Rydberg blockade on an 8-site patch of the triangular lattice, at detuning Δ = 1

8 atoms sit on a triangular grid of spacing 1 (dots are empty):
 .   1   .
   2   3   .
 4   5   6
   .   7   8
A radius of 1.3 blockades 13 pairs: 1–2, 1–3, 2–3, 2–4, 2–5, 3–5, 3–6, 4–5, 5–6, 5–7, 6–7, 6–8, 7–8. No such pair may be doubly excited. In units of half the Rabi frequency, H = −Σ σˣᵢ − Δk on the allowed configurations, where k counts excited atoms and Δ = 1. Bound the lowest energy E₀.

Bounds, including those on Hψ/ψ, ⟨k⟩ and the cliques' levels, are rounded outwards (lower ones down, upper ones up). Widths come from the printed bounds.

Keeping the blockade only inside the cliques {1,3}, {2,4,5}, {6,7,8} enlarges the space, which can only lower the energy. Each clique is then a superatom whose drive grows as √size, with lowest level −(1 + √(1 + 4×3))/2 > −2.303 and −(1 + √(1 + 4×2))/2 = −2, so E₀ ≥ −2×2.303 − 2 = −6.606.

Off-diagonal elements are ≤ 0, so E₀ ≥ min Hψ/ψ for any ψ > 0 (Barta). The N(k) configurations with k excitations leave at most F(k) atoms free to be excited. Take ψ = 0.8ᵏ. Then Hψ/ψ (last column) is lowest for an excited set that leaves the most free:
k | N | such a set | its free atoms | F | −k/0.8 − k − 0.8F ≥
0 | 1 | {} | {1…8} | 8 | −6.4
1 | 8 | {1} | {4…8} | 5 | −6.25
2 | 15 | {1,4} | {6,7,8} | 3 | −6.9
3 | 6 | {1,4,6} | {} | 0 | −6.75
So this ψ gives E₀ ≥ −6.90. From above, ψ = 0.9ᵏ weights the rows by N×0.81ᵏ ≈ 1, 6.48, 9.84, 3.19. The unrounded weights give ⟨k⟩ ≥ 1.742, so E₀ ≤ −(1 + 2/0.9)⟨k⟩ ≤ −5.61.

Now let ψ be any function of k. Barta gives E₀ ≥ −6.68 if every ratio r(k) = ψ(k+1)/ψ(k) has F(k)r(k) ≤ 6.68 − k − k/r(k−1). Rounding each down:
  r(0) = 6.68/8 → 0.835
  r(1) = (6.68 − 1 − 1/0.835)/5 → 0.8964
  r(2) = (6.68 − 2 − 2/0.8964)/3 → 0.8162
and finally 6.68 − 3 − 3/0.8162 ≈ 0.0044 ≥ 0. This is a tridiagonal eigenproblem with squared off-diagonals (k+1)F(k) = 8, 10, 9. Rayleigh's upper bound replaces F(k) by its mean (k+1)N(k+1)/N(k), giving 8, 2²×15/8 ≈ 7.50, 3²×6/15 ≈ 3.60.

Or each excited atom brings its own factor:
atoms | neighbours | factor | true occupation ≈
1 | 1: {2,3} | 1.03 | 0.46
4 | 4: {2,5} | 1.03 | 0.58
8 | 8: {6,7} | 0.83 | 0.32
7 | 7: {5,6,8} | 0.83 | 0.21
2 | 2: {1,3,4,5} | 0.34 | 0.02
3 | 3: {1,2,5,6} | 0.83 | 0.17
6 | 6: {3,5,7,8} | 0.69 | 0.10
5 | 5: {2,3,4,6,7} | 0.83 | 0.06
Of the 30 configurations, none is worse than the first of these three:
  none excited, all free: −2×1.03 − 0.34 − 4×0.83 − 0.69 ≥ −6.410
  {1,4,6} excited, none free: −3 − 2/1.03 − 1/0.69 ≥ −6.392
  {2,6} excited, none free: −2 − 1/0.34 − 1/0.69 ≥ −6.391
So E₀ ≥ −6.410, against −6.90 with one factor.

Barta's and Rayleigh's bounds, each optimized separately, with parameters counted after symmetry and widths relative to the 2.9247 that driving provably gains below −3:
  ψ(k), from the two tridiagonal eigenvalues (3 parameters): [−6.6785, −5.6614], 35%
  a factor per excited atom (8 parameters): [−6.3926, −5.9055], 17%
  × a function of k (10 parameters): [−6.1884, −5.9091], 9.5%
  × a factor per free atom (15 parameters): [−5.9773, −5.9240], 1.8%
  × pair factors at distance 2 in the blockade graph (22 parameters): [−5.9560, −5.9243], 1.1%
  eigenvector (all 30 configurations): [−5.9248, −5.9247]

Eigenvectors also give E₀ ≥ −5.462 at Δ = 0.75 and −6.4221 at 1.25. By concavity in Δ, the ground state's ⟨k⟩ lies between 4(5.9247 − 5.462) = 1.8508 and 4(6.4221 − 5.9247) = 1.9896.